Lowest level of a hexomino with repulsive walls

A · · B
C D E F

In the union of these 6 unit squares, a particle has the energy ∫|∇ψ|² + ∮αψ², so that ∂ψ/∂n + αψ = 0 on the boundary. Here α = 5 on every wall. Bound the lowest eigenvalue λ, in the continuum. Which shared edges matter most to the lower bound?

Bounds are rounded outwards (lower ones down, upper ones up). Gaps and losses come from the printed bounds.

A constant ψ gives λ ≤ (5×14)/6 = 35/3. Along a straight run of squares, the energy per unit probability is at least the lowest level of an interval with the same length and end coefficients.

direction | runs | length | α at the ends | level ≥
along x | A, B | 1 | 5, 5 | 5.21
along x | CDEF | 4 | 5, 5 | 0.51
along y | AC, BF | 2 | 5, 5 | 1.72
along y | D, E | 1 | 5, 5 | 5.21

No square's two runs are cheaper than C's, so slicing gives λ ≥ 2.23.

From above, try a piecewise bilinear ψ with these corner values:

 3  1  ·  1  3
12 18  9 18 12
 2 13 11 13  2

Summed over A to F, ∫|∇ψ|² = (1102 + 1102 + 796 + 244 + 244 + 796)/6 = 714 and ∫ψ² = (3136 + 3136 + 4948 + 5962 + 5962 + 4948)/36 = 2341/3. The integral of ψ² is 3832/3 where α = 5. So λ ≤ 21302/2341 ≤ 9.100.

Hersch's method gives each shared edge its own number p, and adds p∫ψ² over that edge to the energy on one side and −p∫ψ² on the other, which changes nothing in total. Each square then separates into intervals with these Robin coefficients at their ends (α at walls), and λ is at least the lowest square's level. The table gives each interval's two coefficients and its ground state, with rounded constants and coordinates measured within the square, and adds up the exact levels, each rounded down.

square | x ends: ground state | y ends: ground state | level ≥
A | (5, 5): sin(2.28x + 0.43) | (−0.9, 5): sinh(0.412(1−y) + 0.083) | 5.21 − 0.18 = 5.03
B | (5, 5): sin(2.28x + 0.43) | (−0.9, 5): sinh(0.412(1−y) + 0.083) | 5.21 − 0.18 = 5.03
C | (5, 0.2): sin(1.43x + 0.28) | (5, 0.9): sin(1.72y + 0.33) | 2.04 + 2.96 = 5.00
D | (−0.2, 0): cosh(0.463(1−x)) | (5, 5): sin(2.28y + 0.43) | −0.22 + 5.21 = 4.99
E | (0, −0.2): cosh(0.463x) | (5, 5): sin(2.28y + 0.43) | −0.22 + 5.21 = 4.99
F | (0.2, 5): sin(1.43(1−x) + 0.28) | (5, 0.9): sin(1.72y + 0.33) | 2.04 + 2.96 = 5.00

Hence λ ≥ 4.99, set by D and E. Subdividing tightens this. Each row below uses the optimal p on its grid for the lower bound, and Rayleigh–Ritz with piecewise biquadratic functions for the upper one. Graded parts grow as 1:3:5:… from both ends.

parts per side | numbers p | functions | lower | upper | gap/upper | time
1 | 5 | 39 | 5.01 | 5.16 | 2.9% | 8 ms
2 equal | 34 | 125 | 5.071 | 5.138 | 1.3% | 10 ms
4 graded | 164 | 441 | 5.112 | 5.131 | 0.37% | 20 ms
8 graded | 712 | 1649 | 5.1248 | 5.1295 | 0.092% | 70 ms
16 graded | 2960 | 6369 | 5.1281 | 5.1294 | 0.025% | 0.3 s

The undivided squares give 5.013 with optimal p. Here one edge at a time is held at p = 0, a plain Neumann cut, and the others are re-optimized.

edge | size of its best p | λ ≥ | loss
A–C or B–F | 0.91 | 4.550 | 0.463
C–D or E–F | 0.19 | 4.792 | 0.221
D–E | 0 | 5.013 | <0.001